Pairing of 6 active electrons in shells of a circular disc: quasi-spin bounds

Above 14 frozen levels, the model keeps six levels at ε = 0, 1.2, 1.6, 2.6, 2.9, 4.6 (in model units), with room for 2, 2, 1, 2, 2, 2 time-reversed pairs. Of the 6 electrons, one in level 2 and one in level 4 stay unpaired (seniority 2), and their fixed energy 3.8 is left out. With p_j pairs in level j, and S₊ = Σ S_j₊ creating a pair in any state,
H = 2.4 p₂ + 3.2 p₃ + 5.2 p₄ + 5.8 p₅ + 9.2 p₆ − G S₊S₋, G = 0.5.
Bound the lowest energy E in this sector.

Bounds are rounded outwards (lower ones down, upper ones up), and the terms that go into them to the safe side. Gaps come from the printed numbers, unless stated otherwise.

Blocking leaves Ω = 2, 1, 1, 1, 2, 2 places for 2 pairs. The levels are quasi-spins 1, 1/2, 1/2, 1/2, 1, 1, with S_j₊S_j₋ = p_j(Ω_j − p_j + 1). The Fermi sea p = (2, 0, 0, 0, 0, 0) gives E ≤ 0 − 0.5·(2·1) = −1. The total quasi-spin is ≤ 9/2, so its Casimir gives S₊S₋ ≤ 2·8 = 16 and E ≥ 0 − 0.5·16 = −8. The state φ that attains 16 fills each level to 2/9, and has energy (2/9)·40.8 − 8 ≤ 1.067.

Schur complement. The state φ draws 2 of 9 places without replacement, so its energy variance is (2·7/8)·[279.6/9 − (40.8/9)²] ≤ 18.4023. Orthogonal to φ the quasi-spin is ≤ 7/2, so S₊S₋ ≤ 1·7 and H ≥ 0 − 0.5·7 = −3.5. With φ's energy rounded down, the lower root of (1.0666 − E)(−3.5 − E) = 18.4023 gives E ≥ −6.077.

Cooper pairs as bosons. Since p_j ≥ S_j₊S_j₋/Ω_j, Cauchy–Schwarz shows that each pair has at least the energy z, for any z < 0 with G Σ Ω_j/(2ε_j − z) ≤ 1. At z = −1.9901 that sum is 0.5·(2/1.9901 + 1/4.3901 + 1/5.1901 + 1/7.1901 + 2/7.7901 + 2/11.1901) < 1, so E ≥ 2·(−1.9901) ≥ −3.981.

Cauchy–Schwarz. With weights w = 0.368, 0.163, 0.129, 0.085, 0.154, 0.101 of sum 1, S₊S₋ ≤ Σ S_j₊S_j₋/w_j, so H ≥ Σ f_j(p_j) with convex f_j:
f₁ = −(0.5/0.368) p(3 − p), increments −2.717, 0
f₂ = 2.4 p − (0.5/0.163) p(2 − p), increments −0.667
f₃ = 3.2 p − (0.5/0.129) p(2 − p), increments −0.676
f₄ = 5.2 p − (0.5/0.085) p(2 − p), increments −0.682
f₅ = 5.8 p − (0.5/0.154) p(3 − p), increments −0.694, 5.800
f₆ = 9.2 p − (0.5/0.101) p(3 − p), increments −0.701, 9.200
The 2 smallest increments end at −0.701 (next: −0.694) and give p = (1, 0, 0, 0, 0, 1), so E ≥ −2.7174 + 0 + 0 + 0 + 0 − 0.701 ≥ −3.419.

Barta. No off-diagonal element of H is positive, so E is at least the least local energy Hψ/ψ of any ψ > 0. With the amplitude Π x_j^p_j on each placement of the 2 pairs, Hψ/ψ = Σ 2ε_j p_j − G[2 + (Σ p_j/x_j)(Σ (Ω_j − p_j) x_j)]. For x = 1, 0.442, 0.391, 0.276, 0.255, 0.178, the five lowest of the 18 fillings p and the highest are
(0, 0, 0, 1, 1, 0): 11 − 0.5·(2 + 7.5448·3.444) ≥ −2.993
(0, 0, 0, 0, 2, 0): 11.6 − 0.5·(2 + 7.8432·3.465) ≥ −2.989
(0, 1, 0, 1, 0, 0): 7.6 − 0.5·(2 + 5.8857·3.257) ≥ −2.985
(2, 0, 0, 0, 0, 0): 0 − 0.5·(2 + 2·1.975) ≥ −2.975
(0, 1, 1, 0, 0, 0): 5.6 − 0.5·(2 + 4.82·3.142) ≥ −2.973
(1, 0, 0, 0, 0, 1): 9.2 − 0.5·(2 + 6.618·2.797) ≥ −1.056
So E ≥ −2.993.

The projected BCS state (S₁₊ + 0.42 S₂₊ + 0.35 S₃₊ + 0.24 S₄₊ + 0.22 S₅₊ + 0.14 S₆₊)²|blocked⟩/2! has a squared norm of about 2.08, the t² coefficient of (1 + t)² (1 + 0.1764 t) (1 + 0.1225 t) (1 + 0.0576 t) (1 + 0.0484 t)² (1 + 0.0196 t)². It has ⟨p⟩ ≈ 1.44, 0.197, 0.140, 0.0675, 0.114, 0.0466 and, from unrounded values, Σ 2ε_j⟨p_j⟩ ≤ 2.35851 and ⟨S₊S₋⟩ ≥ 9.92736, so E ≤ 2.35851 − 0.5·9.92736 ≤ −2.6051. Barta's least and greatest local energies Hψ/ψ for a converged ψ > 0 (18 components, 20 ms) give −2.6207 ≤ E ≤ −2.6206, with ⟨p⟩ ≈ 1.45, 0.196, 0.135, 0.0652, 0.109, 0.0490. That upper bound is a gain of 1.6206 on the sea, of which this projected state misses 0.96%.

The column G = 0.5 gives the gap from each lower bound above to −2.6206, as a share of that gain. The other two use their own gains, and retuned, unrounded bounds.
method | G = 0.125 | G = 0.5 | G = 2 | time
Casimir | 2990% | 332% | 40% | <1 ms
Schur | 4313% | 213% | 3.6% | <1 ms
bosons | 12% | 84% | 21% | 0.2 s
Cauchy–Schwarz | 0.50% | 49% | 21% | 50 ms
Barta | 83% | 23% | 0.71% | 30 ms